Delsarte–Yudin bounds for 25 particles on the sphere S³ with the soft-core repulsion 1/(1 + (r/0.8)⁶)

N = 25 classical particles lie on the unit sphere in ℝ⁴, and r is the chord between two. The energy E sums 1/(1 + (r/0.8)⁶) over all 300 pairs, and E₀ is its minimum. Particles may coincide.

Bounds are rounded outwards (lower ones down, upper ones up). Gaps and the slack on the trial come from the printed bounds, and shares of the slack are rounded so that they add up.

Write 1/(1 + (r/0.8)⁶) as f(t), with t = x·y = 1 − r²/2. The zonal polynomials of S³ are P₁ = t, P₂ = (4t² − 1)/3, P₃ = 2t³ − t, P₄ = (16t⁴ − 12t² + 1)/5, P₅ = (16t⁵ − 16t³ + 3t)/3, … By the addition theorem, each structure factor S_k = 1 + (2/25) Σ_pairs P_k(t) is a sum of squares. For h = Σ c_k P_k,
E = 312.5 c₀ − 12.5 h(1) + Σ_pairs (f − h) + 12.5 Σ_(k≥1) c_k S_k,
so E₀ ≥ 312.5 c₀ − 12.5 h(1) if h ≤ f and c₁, c₂, … ≥ 0. Numerically f = 0.145 + 0.368 P₁ + 0.422 P₂ + 0.285 P₃ + 0.0751 P₄ − 0.0826 P₅ − 0.137 P₆ − 0.108 P₇ + … The negative P₅ term rules out h = f.

Linear programs find h, and interval arithmetic proves h ≤ f. The dual optimum (uncertified) gives a particle w partners at each contact point t, and its first negative S_k shows the least degree worth trying next.
degree | t (w) with w ≥ 0.01 | f(t) | lower bound | next S_k ≤ −0.002 (k ≤ 20) | seconds
1 | −0.042 (24) | 0.028 | 8.4 | S₂ = −6.9 | 0.04
2 | −1 (4.6), 0.185 (19.4) | 0.004, 0.057 | 14.0 | S₃ = −6.9 | 0.06
3 | −0.542 (11.1), 0.392 (12.9) | 0.009, 0.127 | 21.68 | S₄ = −2.8 | 0.06
4 | −1 (1.1), −0.447 (10.7), 0.373 (11.9), 1 (0.4) | 0.004, 0.011, 0.117, 1 | 23.92 | S₇ = −0.60 | 0.05
7 | −0.975 (1.2), −0.434 (10.6), 0.378 (11.7), 1 (0.39) | 0.004, 0.011, 0.12, 1 | 23.95 | S₈ = −0.19 | 0.06
9 | −1 (0.91), −0.874 (0.42), −0.427 (10.7), 0.384 (11.6), 1 (0.36) | 0.004, 0.005, 0.011, 0.123, 1 | 23.96 | S₁₃ = −0.12 | 0.07
13 | −0.997 (1), −0.859 (0.36), −0.426 (10.7), 0.384 (11.6), 1 (0.36) | 0.004, 0.005, 0.011, 0.123, 1 | 23.96 | – | 0.1

The best of 300 descents puts the particles on 18 sites, to within r = 0.02: 7 sites holding 2 and 11 sites holding 1. Between sites t runs from −0.996 to 0.55. Its S_k start 0.0058, 0.072, 0.092, 0.23, 2.8, 3.4, 0.70. Its verified energy gives 23.96 ≤ E₀ ≤ 25.32. Random positions average 43.35, so the correlation energy (the amount that the upper bound saves) is 18.03. Relative to the correlation energy, the gap is 94% at degree 1, 63% at 2, 20% at 3, 7.8% at 4, 7.6% at 7, 7.5% at 9 and 7.5% at 13.

A short certificate is exactly
h = 0.1162 + 0.291 P₁ + 0.317 P₂ + 0.207 P₃ + 0.068 P₄,
with h ≤ f proved on 19 subintervals. It has h(1) = 0.9992 against f(1) = 1, so E₀ ≥ 23.82. Its slack on the trial is 1.50. From unrounded values, the S_k supply 49.4% of that, including S₂ (19.2%), S₃ (15.9%) and S₄ (12.9%). The table shares out the rest, assigning the trial's pairs to the nearest local minimum of f − h.
t | P₁, P₂, P₃, P₄ | f | h | pairs | share of slack
−1 | −1, 1, −1, 1 | 0.0041 | 0.0032 | 25 | 7.3%
−0.443 | −0.443, −0.072, 0.269, −0.148 | 0.0108 | 0.0102 | 114 | 11.9%
0.373 | 0.373, −0.148, −0.269, −0.072 | 0.1173 | 0.1173 | 154 | 31.0%
1 | 1, 1, 1, 1 | 1.0000 | 0.9992 | 7 | 0.4%

The same h gives E₀ ≥ 0.0581N² − 0.4996N for every N.
N | lower | trial's sites × occupancy | upper
23 | 19.24 | 2×2 + 19×1 | 20.41
24 | 21.47 | 4×2 + 16×1 | 22.85
25 | 23.82 | 7×2 + 11×1 | 25.32
26 | 26.28 | 8×2 + 10×1 | 27.80
27 | 28.86 | 9×2 + 9×1 | 30.51

Must particles come close? If all pairs have r ≥ r₀, h ≤ f is only needed there, and degree 20 gives E ≥ 24.49 for r₀ = 0.3, E ≥ 24.93 for r₀ = 0.4 and E ≥ 25.44 for r₀ = 0.5. The last exceeds the upper bound, so every ground state has a pair with r < 0.5.